Local energies for two electrons on a graph of seven sites and ten bonds

The bonds ⟨ij⟩ are 1–2, 1–3, 1–4, 2–4, 2–5, 3–6, 3–7, 4–7, 5–6, 6–7. An up and a down electron hop with amplitude −t, and have energy U on the same site and V on bonded sites. Enclose the lowest eigenvalue E₀ for
  (a) t = 1; U = −2; V = −2
  (b) t = 2 on 1–3, 2–5, 4–7, 5–6 and 1 elsewhere; U = 6; V = −1

Bounds are rounded outwards (lower ones down, upper ones up). Percentages come from the rounded numbers as printed.

(a) Let ψ depend on the particles' sites, in the order named. No off-diagonal element is positive, so by Perron–Frobenius some ground state is nonnegative and has every symmetry. Up to the site permutations (1 4)(3 7) and (1 3)(2 6)(4 7), and exchanging the electrons, the amplitudes (with their weights) are ψ₁ on [1,1] (4), ψ₂ on [1,2] (8), ψ₃ on [1,3] (4), ψ₄ on [1,4] (4), ψ₅ on [1,5] (8), ψ₆ on [1,6] (8), ψ₇ on [1,7] (4), ψ₈ on [2,2] (2), ψ₉ on [2,5] (4), ψ₁₀ on [2,6] (2), ψ₁₁ on [5,5] (1). The weight w counts the configurations that share an amplitude. H is symmetric for the squared norm Σ wψ², and ⟨H⟩ = Σ wψ(Hψ)/Σ wψ². On the amplitudes, H acts as
  (Hψ)₁ = −2ψ₁ − 2ψ₂ − 2ψ₃ − 2ψ₄
  (Hψ)₂ = −ψ₁ − 3ψ₂ − ψ₄ − ψ₅ − ψ₆ − ψ₈
  (Hψ)₃ = −2ψ₁ − 2ψ₃ − 2ψ₆ − 2ψ₇
  (Hψ)₄ = −2ψ₁ − 2ψ₂ − 2ψ₄ − 2ψ₇
  (Hψ)₅ = −ψ₂ − 2ψ₅ − ψ₆ − ψ₉
  (Hψ)₆ = −ψ₂ − ψ₃ − ψ₅ − ψ₆ − ψ₇ − ψ₁₀
  (Hψ)₇ = −2ψ₃ − 2ψ₄ − 2ψ₆
  (Hψ)₈ = −4ψ₂ − 2ψ₈ − 2ψ₉
  (Hψ)₉ = −2ψ₅ − ψ₈ − 2ψ₉ − ψ₁₀ − ψ₁₁
  (Hψ)₁₀ = −4ψ₆ − 2ψ₉
  (Hψ)₁₁ = −4ψ₉ − 2ψ₁₁
The row sums are −8, −8, −8, −8, −5, −6, −6, −8, −7, −6, −6, so E₀ ≥ −8 (Gershgorin).

For any positive ψ, the lowest level is a weighted average of the entry-by-entry ratios Hψ/ψ, as the overlap of ψ with that nonnegative ground state shows. So the least ratio is a lower bound (Barta), while ⟨H⟩ is an upper bound. ψ = (6, 5, 5, 6, 2, 3, 4, 5, 3, 3, 3) gives Hψ = (−44, −37, −36, −42, −15, −22, −28, −36, −21, −18, −18), with ratios of about −7.33, −7.4, −7.2, −7, −7.5, −7.33, −7, −7.2, −7, −6, −6. The least gives E₀ ≥ −15/2 = −7.5, and ⟨H⟩ = (−1056 − 1480 − 720 − 1008 − 240 − 528 − 448 − 360 − 252 − 108 − 54)/(144 + 200 + 100 + 144 + 32 + 72 + 64 + 50 + 36 + 18 + 9) = −6254/869 ≤ −7.1967.

ψ = (20, 17, 17, 19, 7, 10, 13, 17, 9, 8, 7) gives Hψ = (−146, −124, −120, −138, −50, −72, −92, −120, −64, −58, −50), with ratios of about −7.3, −7.29, −7.06, −7.26, −7.14, −7.2, −7.08, −7.06, −7.11, −7.25, −7.14. The least gives E₀ ≥ −73/10 = −7.3, and ⟨H⟩ = (−11680 − 16864 − 8160 − 10488 − 2800 − 5760 − 4784 − 4080 − 2304 − 928 − 350)/(1600 + 2312 + 1156 + 1444 + 392 + 800 + 676 + 578 + 324 + 128 + 49) ≤ −7.2098.

Hence −7.3 ≤ E₀ ≤ −7.2098, a gap of 1.7% of the trial energy's depth below the best unsymmetrized configuration (at −2). Numerically (uncertified) E₀ ≈ −7.2120, so the lower bound has 98% of the slack.

(b) Now
  (Hψ)₁ = 6ψ₁ − 2ψ₂ − 4ψ₃ − 2ψ₄
  (Hψ)₂ = −ψ₁ − 2ψ₂ − ψ₄ − 2ψ₅ − 2ψ₆ − ψ₈
  (Hψ)₃ = −4ψ₁ − ψ₃ − 2ψ₆ − 2ψ₇
  (Hψ)₄ = −2ψ₁ − 2ψ₂ − ψ₄ − 4ψ₇
  (Hψ)₅ = −2ψ₂ − 3ψ₅ − 2ψ₆ − ψ₉
  (Hψ)₆ = −2ψ₂ − ψ₃ − 2ψ₅ − ψ₆ − ψ₇ − ψ₁₀
  (Hψ)₇ = −2ψ₃ − 4ψ₄ − 2ψ₆
  (Hψ)₈ = −4ψ₂ + 6ψ₈ − 4ψ₉
  (Hψ)₉ = −2ψ₅ − 2ψ₈ − ψ₉ − 2ψ₁₀ − 2ψ₁₁
  (Hψ)₁₀ = −4ψ₆ − 4ψ₉
  (Hψ)₁₁ = −8ψ₉ + 6ψ₁₁
The row sums are −2, −9, −9, −9, −8, −8, −8, −2, −9, −8, −2, so E₀ ≥ −9.

ψ = (3, 5, 5, 5, 5, 5, 5, 3, 5, 5, 3) gives Hψ = (−22, −41, −37, −41, −40, −40, −40, −22, −37, −40, −22), with ratios of about −7.33, −8.2, −7.4, −8.2, −8, −8, −8, −7.33, −7.4, −8, −7.33. The least gives E₀ ≥ −41/5 = −8.2, and ⟨H⟩ = (−264 − 1640 − 740 − 820 − 1600 − 1600 − 800 − 132 − 740 − 400 − 66)/(36 + 200 + 100 + 100 + 200 + 200 + 100 + 18 + 100 + 50 + 9) = −2934/371 ≤ −7.9083.

ψ = (10, 19, 16, 19, 18, 18, 18, 10, 16, 17, 10) gives Hψ = (−80, −149, −128, −149, −144, −143, −144, −80, −126, −136, −68), with ratios of about −8, −7.84, −8, −7.84, −8, −7.94, −8, −8, −7.875, −8, −6.8. The least gives E₀ ≥ −8, and ⟨H⟩ = (−3200 − 22648 − 8192 − 11324 − 20736 − 20592 − 10368 − 1600 − 8064 − 4624 − 680)/(400 + 2888 + 1024 + 1444 + 2592 + 2592 + 1296 + 200 + 1024 + 578 + 100) ≤ −7.9238.

Hence −8 ≤ E₀ ≤ −7.9238, a gap of 1.1% of the trial energy's depth below the best unsymmetrized configuration (at −1). Numerically E₀ ≈ −7.9254, so the lower bound has 98% of the slack.